An expectation value from energy bounds for a quadratic-plus-sextic potential on the line

(a) A particle on the line has H = −d²/dx² + V with V = 4x⁶ − 9x² (ħ²/2m = 1). E₀ is its lowest energy among odd states. Enclose ⟨|x|⟩₀, the average in the eigenstate of energy E₀.
(b) As in (a), with V = 9x⁶ − 9x².

Bounds are rounded outwards (lower ones down, upper ones up). Gaps and percentages come from the rounded numbers as printed.

(a) Writing ψ = xf(|x|) makes f a radial function in 3 dimensions, with ∇²f = f″ + 2f′/x and weight x². Below, x stands for |x|.

If H + λO ≥ e, then E₀ + λ⟨O⟩₀ ≥ e. With an upper bound on E₀, each sign of λ bounds ⟨O⟩₀ from one side. Here O = x. Take f = (1 + 4x²)φ with φ = e^(−2x²), so that f′/φ = 4x − 16x³. Averaging over the normalized φ², ⟨xⁿ⁺²⟩/⟨xⁿ⟩ = (n + 3)/8, so ⟨x²⟩ = 3/8, ⟨x⁴⟩ = 15/64, ⟨x⁶⟩ = 105/512, ⟨x⁸⟩ = 945/4096 and ⟨x¹⁰⟩ = 10395/32768. Then
  norm = ⟨16x⁴ + 8x² + 1⟩ = 15/4 + 3 + 1 = 31/4
  kinetic = ⟨256x⁶ − 128x⁴ + 16x²⟩ = 105/2 − 30 + 6 = 57/2
  potential = ⟨64x¹⁰ + 32x⁸ − 140x⁶ − 72x⁴ − 9x²⟩ = 10395/512 + 945/128 − 3675/128 − 135/8 − 27/8 = −10893/512
and E₀ ≤ (57/2 − 10893/512)/(31/4) = 3699/3968 < 0.94. That decimal is used below.

For real W(x), integrating ‖f′ + Wf‖² by parts gives H = A†A + U, with A = d/dx + W and U = V + div W − W², where div W = W′ + 2W/x (it is enough to treat f that vanish near x = 0). As A†A ≥ 0, H ≥ inf U, and a number lies under U if the difference can be written with no negative term.

With λ = 8, V becomes 4x⁶ − 9x² + 8x. For W = 11x³/6 + 11/12,
  div W = 55x²/6 + 11/(6x) and W² = 121x⁶/36 + 121x³/36 + 121/144
  U = 23x⁶/36 − 121x³/36 + x²/6 + 8x − 121/144 + 11/(6x)
  x(U − 19/3) = 23x⁷/36 − 121x⁴/36 + x³/6 + 8x² − 1033x/144 + 11/6 = (x − 2/3)²[(x − 1)²(23x³/36 + 115x²/54 + 161x/36 + 33/8) + 167x²/1944 + 7x/576] + 3817x³/46656 + 401x²/34992 ≥ 0
so H + 8O ≥ 19/3 > 6.333. Hence ⟨O⟩₀ ≥ (19/3 − 0.94)/8 = 809/1200 > 0.674.

With λ = −8, V becomes 4x⁶ − 9x² − 8x. For W = 2x³ − x/2,
  div W = 10x² − 3/2 and W² = 4x⁶ − 2x⁴ + x²/4
  U = 2x⁴ + 3x²/4 − 8x − 3/2
  U + 41/6 = 2x⁴ + 3x²/4 − 8x + 16/3 = x(x − 1)²(2x + 4) + (27/4)(x − 8/9)² ≥ 0
so H − 8O ≥ −41/6 > −6.834. Hence ⟨O⟩₀ ≤ (−41/6 − 0.94)/(−8) = 583/600 < 0.972.

So 0.674 ≤ ⟨|x|⟩₀ ≤ 0.972, a gap of 110% of the observable's standard deviation (0.271). Numerically (uncertified) ⟨|x|⟩₀ ≈ 0.7985. On the same scale the lower bound misses it by 46%, and the upper by 64%.

(b) Take f = (1 + 2x²)φ with φ = e^(−5x²/2), so that f′/φ = −10x³ − x. Averaging over the normalized φ², ⟨xⁿ⁺²⟩/⟨xⁿ⟩ = (n + 3)/10, so ⟨x²⟩ = 3/10, ⟨x⁴⟩ = 3/20, ⟨x⁶⟩ = 21/200, ⟨x⁸⟩ = 189/2000 and ⟨x¹⁰⟩ = 2079/20000. Then
  norm = ⟨4x⁴ + 4x² + 1⟩ = 3/5 + 6/5 + 1 = 14/5
  kinetic = ⟨100x⁶ + 20x⁴ + x²⟩ = 21/2 + 3 + 3/10 = 69/5
  potential = ⟨36x¹⁰ + 36x⁸ − 27x⁶ − 36x⁴ − 9x²⟩ = 18711/5000 + 1701/500 − 567/200 − 27/5 − 27/10 = −9477/2500
and E₀ ≤ (69/5 − 9477/2500)/(14/5) = 25023/7000 < 3.58. That decimal is used below.

With λ = 10, V becomes 9x⁶ − 9x² + 10x. For W = 17x²/6 + 2/3,
  div W = 34x/3 + 4/(3x) and W² = 289x⁴/36 + 34x²/9 + 4/9
  U = 9x⁶ − 289x⁴/36 − 115x²/9 + 64x/3 − 4/9 + 4/(3x)
  x(U − 457/50) = 9x⁷ − 289x⁵/36 − 115x³/9 + 64x²/3 − 4313x/450 + 4/3 = (x − 1/3)²[x(x − 5/6)²(9x² + 21x + 427/18) + (2261/108)(x − 3/4)² + 5x/162 + 143/15552] + (1/16)(x − 3/5)² + 199x/72900 + 149/109350 ≥ 0
so H + 10O ≥ 457/50 = 9.14. Hence ⟨O⟩₀ ≥ (457/50 − 3.58)/10 = 139/250 = 0.556.

With λ = −10, V becomes 9x⁶ − 9x² − 10x. For W = 3x³,
  div W = 15x² and W² = 9x⁶
  U = 6x² − 10x
  U + 25/6 = 6x² − 10x + 25/6 = 6(x − 5/6)² ≥ 0
so H − 10O ≥ −25/6 > −4.167. Hence ⟨O⟩₀ ≤ (−25/6 − 3.58)/(−10) = 581/750 < 0.775.

So 0.556 ≤ ⟨|x|⟩₀ ≤ 0.775, a gap of 91% of the observable's standard deviation (0.241). Numerically (uncertified) ⟨|x|⟩₀ ≈ 0.6767. On the same scale the lower bound misses it by 50%, and the upper by 41%.